Gap of a frustration-free condensate with 3 modes

N bosons with annihilators a, b, c have the Hamiltonian H/N, where H = B₁†B₁ + B₂†B₂ + 2B₃†B₃ + 2B₄†B₄ and
B₁ = ab − 2ac
B₂ = 2ab − b²
B₃ = ac − c²
B₄ = b² − 2bc
Bound the least nonzero level Δ as N → ∞.

All bounds are rounded outwards (lower ones down, upper ones up). The percentage width comes from the printed bounds.

H is a sum of positive terms hᵢⱼ, one for each pair of particles. On monomials in the creation operators it acts by differentiation, and is an integer matrix. Two particles: H = [[5,−2,−4,0,0], [−2,6,0,0,−4], [−2,0,6,−4,0], [0,0,−8,8,0], [0,−2,0,0,4]] on ab,ac,b²,bc,c²; and H = 0 on any other pair. So a pair term has norm at most 13.205.

Upper bounds. A condensate φ on which every B vanishes has zero energy. Move one boson to an eigenvector of the weighted sum of ∇B∇Bᵀ/|φ|². That state is an eigenstate of H/N up to an error of order 1/√N, so each nonzero eigenvalue x is at least Δ. For example, by amplitudes a:b:c,
1:0:0 has [[0,0,0], [0,5,−2], [0,−2,6]], x(x² − 11x + 26) = 0, so Δ ≤ (11 − √17)/2 ≤ 3.4385.
1:2:1 has [[18,−8,−2], [−8,13,−18], [−2,−18,38]]/6, x(6x² − 69x + 170) = 0, so Δ ≤ (69 − √681)/12 ≤ 3.576.

Lower bounds. H² sums products of pair terms that coincide (≥ 0), share one particle (T) or are disjoint (R ≥ 0). If T + tR ≥ κH for n particles and some fixed t, averaging over the n-subsets of N particles gives T + tR(n − 3)/(N − 3) ≥ κH(N − 2)/(n − 2). For large N the left side is at most H², so Δ ≥ κ/(n − 2). For n = 3, κ is the least generalized eigenvalue away from the zero mode. On the class of connected states on which H acts:
a²b,a²c,ab²,abc,ac²,b³,b²c,bc²,c³: H = [[10,−4,−4,0,0,0,0,0,0], [−4,12,0,0,−4,0,0,0,0], [−4,0,16,−6,0,−12,0,0,0], [0,0,−12,19,−4,0,−4,−4,0], [0,−4,0,−2,16,0,0,0,−12], [0,0,−4,0,0,18,−8,0,0], [0,0,0,−2,0,−24,22,−8,0], [0,0,0,−2,0,0,−8,20,0], [0,0,0,0,−4,0,0,0,12]], T = [[58,−44,−60,8,8,48,0,0,0], [−44,80,8,8,−72,0,0,0,48], [−60,8,242,−132,24,−276,88,16,0], [16,16,−264,276,−96,216,−88,−116,24], [8,−72,24,−48,208,0,0,8,−216], [16,0,−92,36,0,336,−208,64,0], [0,0,88,−44,0,−624,480,−216,0], [0,0,16,−58,8,192,−216,256,0], [0,16,0,4,−72,0,0,0,120]], κ = 0.6045
So Δ ≥ 0.604.

Lower bounds on Δ as n grows. Knabe's version uses only the n-particle gap ε and the pair term's norm, and the other columns are κ/(n − 2):
n | largest matrix | gap ε of H ≥ | Knabe (ε − 13.205)/(n − 2) | t = 0 | t = 1 | t = 100 | seconds
3 | 9 | 4.858 | none | 0.604 | 0.604 | 0.604 | 0.02
4 | 14 | 7.765 | none | 0.824 | 1.20 | 2.43 | 0.02
5 | 20 | 10.58 | none | 0.970 | 1.64 | 3.01 | 0.03
7 | 35 | 17.18 | 0.795 | 1.14 | 2.27 | 3.388 | 0.03
10 | 65 | 28.53 | 1.91 | 1.26 | 2.84 | 3.4313 | 0.04
15 | 135 | 46.28 | 2.54 | 1.35 | 3.11 | 3.4345 | 0.1
25 | 350 | 80.81 | 2.93 | 1.41 | 3.26 | 3.4362 | 0.6

So 3.4362 ≤ Δ ≤ 3.4385, a width of 0.067% of the upper bound. A worst state (uncertified) at n = 25, t = 100 has mean composition 96:2:2%, against 100:0:0% for the best condensate above.